Weighted clusters for the spin-1/2 Heisenberg model on a five-coordinated trigonal net, J = (1, 0.5, 0.5)

Spins 1/2 sit on an infinite five-coordinated trigonal net. Its 3D cell has six sites (A1 to A6), and A2(0,1,0) is A2 shifted by (0,1,0) cells. Each cell's 15 bonds form three symmetry classes:
class 1, J₁ = 1: A1–A2, A1–A2(0,1,0), A3–A6, A3–A6(1,0,0), A4–A5, A4–A5(1,1,0) (making chains)
class 2, J₂ = 0.5: A1–A5(0,1,−1), A2–A6(0,0,1), A3–A4 (making dimers)
class 3, J₃ = 0.5: A1–A4(−1,0,0), A1–A6, A2–A3, A2–A5, A3–A5(0,0,−1), A4–A6(1,0,1) (making chains)
H = Σ J Sᵢ·Sⱼ counts each bond once, with ħ = 1. Bound the ground-state energy per site, e.

Bounds are rounded outwards (lower ones down, upper ones up). Unless stated otherwise, gaps and percentages come from the printed numbers.

Let c₁, c₂, c₃ be the means of ⟨S·S⟩ over each class. Then e = c₁ + 0.25 c₂ + 0.5 c₃. Adding angular momenta shows 2c₁ + c₂ ≥ −5/4 on a three-arm star (A1, A2, A2(0,1,0), A5(0,1,−1)) and 2c₁ + 2c₃ ≥ −3/2 on a four-arm star (A1, A2, A6, A2(0,1,0), A4(−1,0,0)). Multiplying by 0.25 and 0.25 and summing gives e ≥ −0.6875.

Any state bounds e from above. These repeat a unit along the given cell vectors, perhaps with commuting or disjoint gates on top, so that interval arithmetic can evaluate them on the infinite lattice.
optimized unit | repeated by | e ≤
twelve unentangled spins | (1,0,0) (0,1,0) (0,0,2) | −0.4375 + 10⁻⁶
twelve spins with 30 commuting gates exp(−iθSᶻSᶻ), one a bond, in local axes | (1,0,0) (0,1,0) (0,0,2) | −0.5501
one 14-site and one 10-site cluster | (1,2,0) (1,1,−2) (1,0,0) | −0.5139
one 12-site cluster joined by two 4-site and two 2-site gates | (1,0,0) (0,1,0) (0,0,2) | −0.5508

For Anderson's cluster bound, spread one cell's total couplings, 6 for c₁, 1.5 for c₂ and 3 for c₃, over the matching terms in a cluster, to make an operator W. Averaged over its symmetry copies, ⟨W⟩ = 6e in the ground state, so e ≥ λ/6 for its lowest eigenvalue λ. The weights can be tuned, and other terms added with weights that cancel over equivalent places, since neither changes that average. These are five of 46 clusters tried with tuned weights, each the best trade-off of bound and simplicity in its size range, except III, picked as a weaker contrast:
I, a class-1 bond with four of its eight neighbours: A1, A2, A6, A3, A4(−1,0,0), A5(0,1,−1)
II, A1 with its five neighbours and two further sites: A1, A6, A4(−1,0,0), A5(0,1,−1), A2(0,1,0), A2, A3(−1,0,0), A3
III, a square with six of its twelve neighbours: A1, A2, A3, A6, A4(−1,0,0), A5(0,0,−1), A2(0,0,−1), A6(0,0,1), A1(0,−1,0), A3(−1,0,0)
IV, a class-3 bond with its eight neighbours and one further site: A1, A4(−1,0,0), A6, A3(−1,0,0), A6(0,0,1), A2, A5(0,1,0), A2(0,1,0), A5(0,1,−1), A5(−1,0,0), A3
V, a class-1 bond with its eight neighbours and three further sites: A1, A2, A6, A3, A4(−1,0,0), A6(0,0,1), A5, A5(0,1,−1), A1(0,−1,0), A2(0,1,0), A3(−1,0,0), A5(0,1,0), A5(0,0,−1)

The table has certified lower bounds on e, with the number of free weights in brackets. The gap is from a row's best bound to the best trial state's energy, relative to that energy's magnitude, 0.5508.
cluster | sites | bonds by class | equal weights | tuned weights | added pair terms | added four-site terms | gap | seconds
I | 6 | 2+1+3 | −0.8245 | −0.8048 (3) | −0.8047 (4) | none free | 46% | <0.1
II | 8 | 4+2+3 | −0.6884 | −0.6351 (6) | −0.6331 (13) | −0.6330 (28) | 15% | 0.2
III | 10 | 4+4+6 | −0.7051 | −0.6540 (4) | −0.6526 (7) | −0.6526 (10) | 18% | 0.2
IV | 11 | 6+3+5 | −0.6705 | −0.6304 (11) | −0.6214 (33) | not run | 13% | 0.8
V | 13 | 6+4+7 | −0.6860 | −0.6253 (14) | −0.6113 (46) | not run | 11% | 7
On V, tuned weights close 45% of the gap from −0.6860 and added pair terms 10%. The 8 sites of II beat the 10 of III by 0.0196.

Number the sites of V from 1 to 13. Each row's terms share its weight evenly.
for | terms | equal weight | mean in a ground state of that W | tuned weight
c₁ | 1–2 | 1 | −0.289 | 2.66
c₁ | 1–10 | 1 | −0.534 | 1.57
c₁ | 2–9 | 1 | −0.494 | 1.2
c₁ | 3–4 | 1 | −0.390 | 0.25
c₁ | 3–11 | 1 | −0.562 | 0.23
c₁ | 5–12 | 1 | −0.596 | 0.09
c₂ | 1–8 | 0.375 | −0.292 | 0.82
c₂ | 2–6 | 0.375 | −0.265 | 0.64
c₂ | 5–11 | 0.375 | −0.183 | 0.01
c₂ | 9–13 | 0.375 | −0.381 | 0.03
c₃ | 1–3 | 3/7 | −0.159 | 0.99
c₃ | 1–5 | 3/7 | −0.214 | 0.84
c₃ | 2–4 | 3/7 | −0.238 | 0.58
c₃ | 2–7 | 3/7 | −0.272 | 0.58
c₃ | 4–13 | 3/7 | −0.464 | −0.01
c₃ | 5–6 | 3/7 | −0.287 | −0.05
c₃ | 10–12 | 3/7 | −0.302 | 0.07
Equal weights let c₁ be −0.596 on 5–12 but −0.289 on the equivalent 1–2. Tuning gives these two terms the weights 0.090 and 2.7, and both means become −0.418 in a mixture of the tuned W's lowest states. For total Sᶻ = 1/2, 3/2, 5/2, 7/2, 9/2, W's lowest levels are −3.7514, −3.7438, −3.6294, −3.4351, −3.0624, and no other sector goes below the least of them. With these rounded weights, interval Cholesky factorization proves W ≥ −3.7515, so e ≥ −0.6253.

That optimum still tells apart operators that the lattice makes equivalent. Added terms equalize the sets (a), (b) and (c) in turn, each the best of up to four tried, using eleven of the 32 further free weights.
set | added terms | mean just before its turn | weight
(a) | S·S on 1–13 | −0.174 | 0.14
(a) | S·S on 4–5 | −0.290 | −0.02
(a) | S·S on 6–10 | −0.294 | −0.12
(b) | S·S on 2–11 | −0.193 | −0.03
(b) | S·S on 2–12 | −0.186 | 0.35
(b) | S·S on 3–9 | −0.255 | −0.07
(b) | S·S on 8–11 | −0.304 | −0.25
(c) | S·S on 1–11 | 0.194 | −1.39
(c) | S·S on 2–5 | 0.216 | 0.45
(c) | S·S on 3–8 | 0.215 | −0.07
(c) | S·S on 3–13 | 0.226 | 0.1
(c) | S·S on 4–9 | 0.219 | 0.54
(c) | S·S on 6–7 | 0.240 | 0.27
(c) | S·S on 6–12 | 0.236 | 0.1
The 17 earlier weights are now 2.94, 1.48, 1.45, 0.08, 0.05, 0, 0.72, 0.9, −0.11, −0.01, 0.62, 0.69, 0.86, 0.77, 0.01, 0.01, 0.04. With this rounding, W ≥ −3.6963, so e ≥ −0.6161, a gain of 0.0092. With unrounded weights, the three steps bring 38.2%, 20.4% and 41.4% of the gain. The table's −0.6113 comes from a separate certificate, with all 46 free weights tuned to seven decimals.

The best lower bound is the table's entry for V with added pair terms, whose certificate isn't printed. So −0.6113 ≤ e ≤ −0.5508, which is 0.1133 to 0.1738 below the unentangled state's −0.4375. Quantum Monte Carlo on 1296 sites at temperature 1/40 gives an uncertified −0.5638 ± 0.0001, 79% of the way from the lower bound to the upper.
uncertified mean | optimum of cluster V | best trial state | difference × coefficient in e
c₁ | −0.4062 | −0.3783 | 0.0279
c₂ | −0.2796 | −0.2142 | 0.0164
c₃ | −0.2702 | −0.2380 | 0.0161
The last column adds up to 0.0604, which differs from cluster V's gap of 0.0605 owing to rounding.

Retuning cluster V, without added terms, at other values of J₃ gives these bounds, beside its uncertified means:
J₃ | e ≥ | c₁ | c₂ | c₃
−0.1 | −0.5400 | −0.47 | −0.26 | 0.11
0.1 | −0.5411 | −0.46 | −0.26 | −0.13
0.3 | −0.5760 | −0.44 | −0.28 | −0.22
0.7 | −0.6841 | −0.39 | −0.28 | −0.31
0.9 | −0.7500 | −0.37 | −0.28 | −0.34
1.3 | −0.8967 | −0.33 | −0.26 | −0.39
Used as a trial state at another J₃, the original ground state has energy e + (c₃)(J₃ − 0.5), which can't be below that row's bound. Since e ≤ −0.5508, J₃ = 1.3 gives c₃ ≥ (−0.8967 + 0.5508)/0.8 ≥ −0.433 and J₃ = 0.1 gives c₃ ≤ (−0.5411 + 0.5508)/(−0.4) ≤ −0.024.